Squares of spin sums for a Heisenberg magnet on a graph of six sites and ten bonds

Site i has spin sᵢ and spin vector Sᵢ (ħ = 1). Enclose the lowest eigenvalue E₀ of
  (a) H = S₁·S₂ + 2S₁·S₃ + S₂·S₃ + S₂·S₄ + S₂·S₅ + S₃·S₄ + S₃·S₅ + S₃·S₆ + S₄·S₆ + 2S₅·S₆, with all spins 3/2
  (b) H = 2S₁·S₂ + S₁·S₃ + S₂·S₃ + 2S₂·S₄ + 2S₂·S₅ + S₃·S₄ + S₃·S₅ + 2S₃·S₆ + S₄·S₆ + S₅·S₆, with spin 5/2 on sites 1, 4 and 5; 3/2 on sites 2, 3 and 6

Bounds are rounded outwards (lower ones down, upper ones up). Percentages come from the rounded numbers as printed, and those for product states are rounded up.

(a) Each Sᵢ² is a number, so any diagonal may be added to the matrix of couplings. The diagonal (3, 2, 2, 3, 4, 2) makes it positive semidefinite:
  2H + 3S₁² + 2S₂² + 2S₃² + 3S₄² + 4S₅² + 2S₆² = (1/3)(3S₁ + S₂ + 2S₃)² + (1/2)(S₃ + S₄ + 2S₅ + 2S₆)² + (1/6)(2S₂ + S₃ + 3S₄)² + (S₂ + S₅)² + (S₄ − S₅)².
So E₀ ≥ −[3·(15/4) + 2·(15/4) + 2·(15/4) + 3·(15/4) + 4·(15/4) + 2·(15/4)]/2 = −30. Not every square can vanish:
  (S₄ − S₅)² ≥ 3. With A = S₄ and B = S₅ it equals −(A + B)² + 2A² + 2B², which is least when A + B, A and B have the spins 3, 3/2 and 3/2.
This adds [3]/2, and E₀ ≥ −57/2 = −28.5.

For an upper bound, take coherent spins in a plane, with sites 1 to 6 at 0°, 180°, 180°, 0°, 0°, 180°. Each bond gives its coupling times sᵢsⱼ times a cosine. Leaving out any zeros, ⟨H⟩ = (9/4)·(−1) + (9/2)·(−1) + 9/4 + (9/4)·(−1) + (9/4)·(−1) + (9/4)·(−1) + (9/4)·(−1) + 9/4 + (9/4)·(−1) + (9/2)·(−1) = −18. For classical vectors of lengths sᵢ the same identity gives H ≥ −18, so this is a classical ground state.

To do better, take the state with
  S₂ + S₃ + S₆ (spin 9/2) and S₁ + S₄ + S₅ (spin 9/2) coupled to spin 0, with scalar product −99/4
In a group of sites at its largest spin p, Sᵢ acts as sᵢ/p times the group's spin, and an inner bond gives sᵢsⱼ. This gives ⟨H⟩ = −11/4 + 2·(−11/4) + 9/4 − 11/4 − 11/4 − 11/4 − 11/4 + 9/4 − 11/4 + 2·(−11/4) = −23.

Hence −28.5 ≤ E₀ ≤ −23, a gap of 24% of the trial energy's depth below the spectrum's mean (at 0). Numerically (uncertified) E₀ ≈ −24.1333, so the lower bound has 79% of the slack.

(b) The diagonal (2, 8, 8/3, 7/3, 7/3, 2) makes the couplings positive semidefinite:
  2H + 2S₁² + 8S₂² + (8/3)S₃² + (7/3)S₄² + (7/3)S₅² + 2S₆² = (1/2)(2S₁ + 2S₂ + S₃)² + (2/3)(3S₂ + S₄ + S₅)² + (1/2)(2S₃ + S₄ + S₅ + 2S₆)² + (1/6)S₃² + (7/6)(S₄ − S₅)².
So E₀ ≥ −[2·(35/4) + 8·(15/4) + (8/3)·(15/4) + (7/3)·(35/4) + (7/3)·(35/4) + 2·(15/4)]/2 = −635/12 ≥ −52.9167. Also
  (2S₁ + 2S₂ + S₃)² ≥ 7/4. With A = S₁ + S₂ and B = S₃ it equals 2(A + B)² + 2A² − B², which is least when the spins are 1/2, 1 and 3/2.
  (3S₂ + S₄ + S₅)² ≥ 35/4. With A = S₂ and B = S₄ + S₅ it equals 3(A + B)² + 6A² − 2B², which is least when the spins are 5/2, 3/2 and 4.
  S₃² ≥ 15/4, as its spin is at least 3/2.
  (S₄ − S₅)² ≥ 5. With A = S₄ and B = S₅ it equals −(A + B)² + 2A² + 2B², which is least when the spins are 5, 5/2 and 5/2.
This adds [(1/2)·(7/4) + (2/3)·(35/4) + (1/6)·(15/4) + (7/6)·5]/2, and E₀ ≥ −139/3 ≥ −46.3334.

For an upper bound, take coherent spins in a plane, with sites 1 to 6 at 0°, 180°, 180°, 0°, 0°, 180°. Then ⟨H⟩ = (15/2)·(−1) + (15/4)·(−1) + 9/4 + (15/2)·(−1) + (15/2)·(−1) + (15/4)·(−1) + (15/4)·(−1) + 9/2 + (15/4)·(−1) + (15/4)·(−1) = −69/2 = −34.5. For classical vectors the same identity gives H ≥ −421/12, so no product state is more than 1.7% deeper.

To do better, take the state with
  S₁ + S₄ + S₅ (spin 15/2) and S₂ + S₃ + S₆ (spin 9/2) coupled to spin 3 up, with scalar product −153/4 and ⟨S₁ᶻ⟩ = ⟨S₄ᶻ⟩ = ⟨S₅ᶻ⟩ = 17/8, ⟨S₂ᶻ⟩ = ⟨S₃ᶻ⟩ = ⟨S₆ᶻ⟩ = −9/8
The moments follow from a rule: if spins p and q are coupled to total spin S with Sᶻ = S, the first has the mean z component [S(S+1) + p(p+1) − q(q+1)]/(2S + 2). This gives ⟨H⟩ = 2·(−17/4) − 17/4 + 9/4 + 2·(−17/4) + 2·(−17/4) − 17/4 − 17/4 + 2·(9/4) − 17/4 − 17/4 = −40.

Hence −46.3334 ≤ E₀ ≤ −40, a gap of 16% of the trial energy's depth below the spectrum's mean (at 0). Numerically E₀ ≈ −40.4253, so the lower bound has 93% of the slack.